Casimir inequalities for a spin-(3/2, ½, ½) Heisenberg strip with three sites and one pentagon per cell

Each cell n ∈ ℤ has spins aₙ, bₙ and cₙ of lengths 3/2, ½ and ½ (ħ = 1), and

H = Σₙ [aₙ·cₙ + bₙ·aₙ₊₁ + aₙ·aₙ₊₁ + cₙ·bₙ₊₁].

Bound the ground-state energy per cell, e, in exact rationals by adding angular momenta.

Bounds and percentage ranges are rounded outwards (lower ends down, upper ends up), but a fraction's decimal after ≈ is rounded to the nearest. The gap and percentages come from the printed bounds.

Averaged over n, let x = ⟨aₙ·cₙ + bₙ·aₙ₊₁⟩/2, y = ⟨aₙ·aₙ₊₁⟩ and z = ⟨cₙ·bₙ₊₁⟩, so that e = 2x + y + z. A block here is two groups of spins, with one coupling inside each and one between them. The pairs in a group of total length A add up to [A(A + 1) − Σs(s + 1)]/2, and groups of lengths A ≥ B have a scalar product in [−B(A + 1), AB]. A block's lowest level, averaged over its images under the lattice's symmetries, is a linear inequality on the means, and a linear program combines these.

Single bonds give x ≥ −5/4, y ≥ −15/4 and z ≥ −3/4, so e ≥ −5/2 − 15/4 − 3/4 = −7.

Blocks of three spins:
- c₁·(a₁ + b₂) ≥ −½×(2 + 1), so x + z ≥ −3/2 (the last optimum had −2).
- a₂·(a₁ + a₃) ≥ −3/2×(3 + 1), so y ≥ −3 (was −15/4).
Then e = x + (x + z) + y ≥ −5/4 − 3/2 − 3 = −23/4 = −5.75. An optimal point is x = −5/4, y = −3, z = −1/4.

Blocks of four spins:
- a₂·(a₁ + b₁ + a₃) ≥ −3/2×(7/2 + 1), so x + 2y ≥ −27/4 (was −29/4).
Then e = (1/2)x + (1/2)(x + 2y) + (x + z) ≥ −5/8 − 27/8 − 3/2 = −11/2 = −5.5. An optimal point is x = −5/4, y = −11/4, z = −1/4.

Blocks of five spins:
- a₂·(a₁ + b₁ + c₂ + a₃) ≥ −3/2×(4 + 1), so x + y ≥ −15/4 (was −4).
Then e = (x + y) + (x + z) ≥ −15/4 − 3/2 = −21/4 = −5.25. An optimal point is x = −3/4, y = −3, z = −3/4. Such blocks of six gain nothing in x, y and z alone.

Bring in the uncoupled p = ⟨aₙ·bₙ + cₙ·aₙ₊₁⟩/2, q = ⟨bₙ·cₙ₊₁⟩, r = ⟨aₙ·cₙ₊₁ + bₙ·aₙ₊₂⟩/2 and t = ⟨aₙ·aₙ₊₂⟩, which must cancel in the end:
- Of the 12 choices of length for b₁ + a₂ + c₂ and a₁ + a₃, 6 (a₁ + a₃)·(b₁ + a₂ + c₂) + 16 (b₁·a₂ + b₁·c₂ + a₂·c₂) + a₁·a₃ is least at (½, 2), (½, 3) and (3/2, 3), the first giving −9 − 36 − 3/4 = −183/4, so 32x + 12y + 12p + 16q + 12r + t ≥ −183/4.
- With a₁ + c₂ + a₃ and b₁ + a₂ of lengths (½, 1), (½, 2), (3/2, 1), (3/2, 2), (5/2, 1), (5/2, 2), (7/2, 1) or (7/2, 2), 28 (b₁ + a₂)·(a₁ + c₂ + a₃) + 8 (a₁·c₂ + a₁·a₃ + c₂·a₃) + 63 b₁·a₂ is at least −547/4, −99/4, −667/4, −387/4, −699/4, −587/4, −699/4 or −699/4, so 91x + 56y + 36p + 28q + 36r + 8t ≥ −699/4.
- With c₁ + b₂ of length 0 or 1, −2 a₂·(c₁ + b₂) + 3 c₁·b₂ is at least 0 − 9/4 = −9/4 or −3 + 3/4 = −9/4, so 3z − 4p ≥ −9/4.
- With a₁ + b₁ of length 1 or 2, −4 c₂·(a₁ + b₁) + a₁·b₁ is at least −2 − 5/4 = −13/4 or −4 + 3/4 = −13/4, so p − 4q − 4r ≥ −13/4.
- With a₁ + b₁ and c₂ + a₃ of lengths (1, 1), (1, 2), (2, 1) or (2, 2), −2 (a₁ + b₁)·(c₂ + a₃) + a₁·b₁ + 2 c₂·a₃ is at least −2 − 5/4 − 5/2 = −23/4, −4 − 5/4 + 3/2 = −15/4, −4 + 3/4 − 5/2 = −23/4 or −8 + 3/4 + 3/2 = −23/4, so 3p − 2q − 4r − 2t ≥ −23/4.
- b₁·c₂ ≤ ½×½, so q ≤ 1/4.
Then e = (19/2020)(32x + 12y + 12p + 16q + 12r + t) + (8/505)(91x + 56y + 36p + 28q + 36r + 8t) + (26/101)(x + z) + (25/101)(3z − 4p) + (83/808)(p − 4q − 4r) + (55/808)(3p − 2q − 4r − 2t) − (19/404)q ≥ −3477/8080 − 1398/505 − 39/101 − 225/404 − 1079/3232 − 1265/3232 − 19/1616 = −1971/404 ≈ −4.8787. An optimal point is x = −427/404, y = −469/202, z = −179/404, p = 93/404, q = 1/4, r = 501/808, t = 699/404.

All two-group blocks of up to six among seven consecutive spins (ordered a₁, b₁, c₁, a₂, …), with 12 unknowns, give e ≥ −4.7557 from 12 inequalities, a separate certificate that is not printed. The uncoupled p, q, r and t were picked with hindsight, by trying subsets of the means in this program's certificate.

From above, take products of blocks in which two groups at full length are coupled to their least total spin. The projection theorem gives the moments, and a bond between blocks has their product. Periods of 1, 2 and 3 cells were searched.
- Single spins, repeated every two cells: point a₁, b₁, c₂ up and c₁, a₂, b₂ down. Then x = −3/4, y = −9/4 and z = 1/4, so e ≤ −7/2 = −3.5.
- Pairs: nothing lower was found.
- Up to five spins: nothing lower was found.

Numerically, locally translation-invariant density matrices on 9 spins certify e ≥ −4.502 (2 s for the best cluster tried), and a matrix-product state of bond dimension 32 certifies e ≤ −4.386 (2 s). The gap between the rational bounds −4.7557 (from all two-group blocks) and −7/2 is 1.26, about 29% of |e| ≈ 4.386. By the numerical bounds, the rational lower bound's own error is 20 to 30% of that gap.

The matrix-product state has x = −1.0649, y = −2.3741, z = 0.1170, p = 0.6157, q = 0.2421, r = 0.6748 and t = 1.5039 (uncertified). Its excess over −1971/404 is the sum of each inequality's slack times its multiplier:

inequality | slack | multiplier | product
32x + 12y + 12p + 16q + 12r + t ≥ −183/4 | 4.0475 | 19/2020 | 0.0381
91x + 56y + 36p + 28q + 36r + 8t ≥ −699/4 | 10.1625 | 8/505 | 0.1610
x + z ≥ −3/2 | 0.5521 | 26/101 | 0.1421
3z − 4p ≥ −9/4 | 0.1382 | 25/101 | 0.0342
p − 4q − 4r ≥ −13/4 | 0.1981 | 83/808 | 0.0203
3p − 2q − 4r − 2t ≥ −23/4 | 1.4059 | 55/808 | 0.0957
q ≤ 1/4 | 0.0079 | 19/404 | 0.0004

These products, from the rounded means, add up to 0.4918.

With coupling J on the z bonds, e = 2x + y + Jz. Leaving out the uncoupled pairs, the inequalities above give:

J | optimal x, y, z | e ≥
0 to 1 | −5/4, −5/2, −1/4 | −5 − (1/4)J
1 to 4 | −3/4, −3, −3/4 | −9/2 − (3/4)J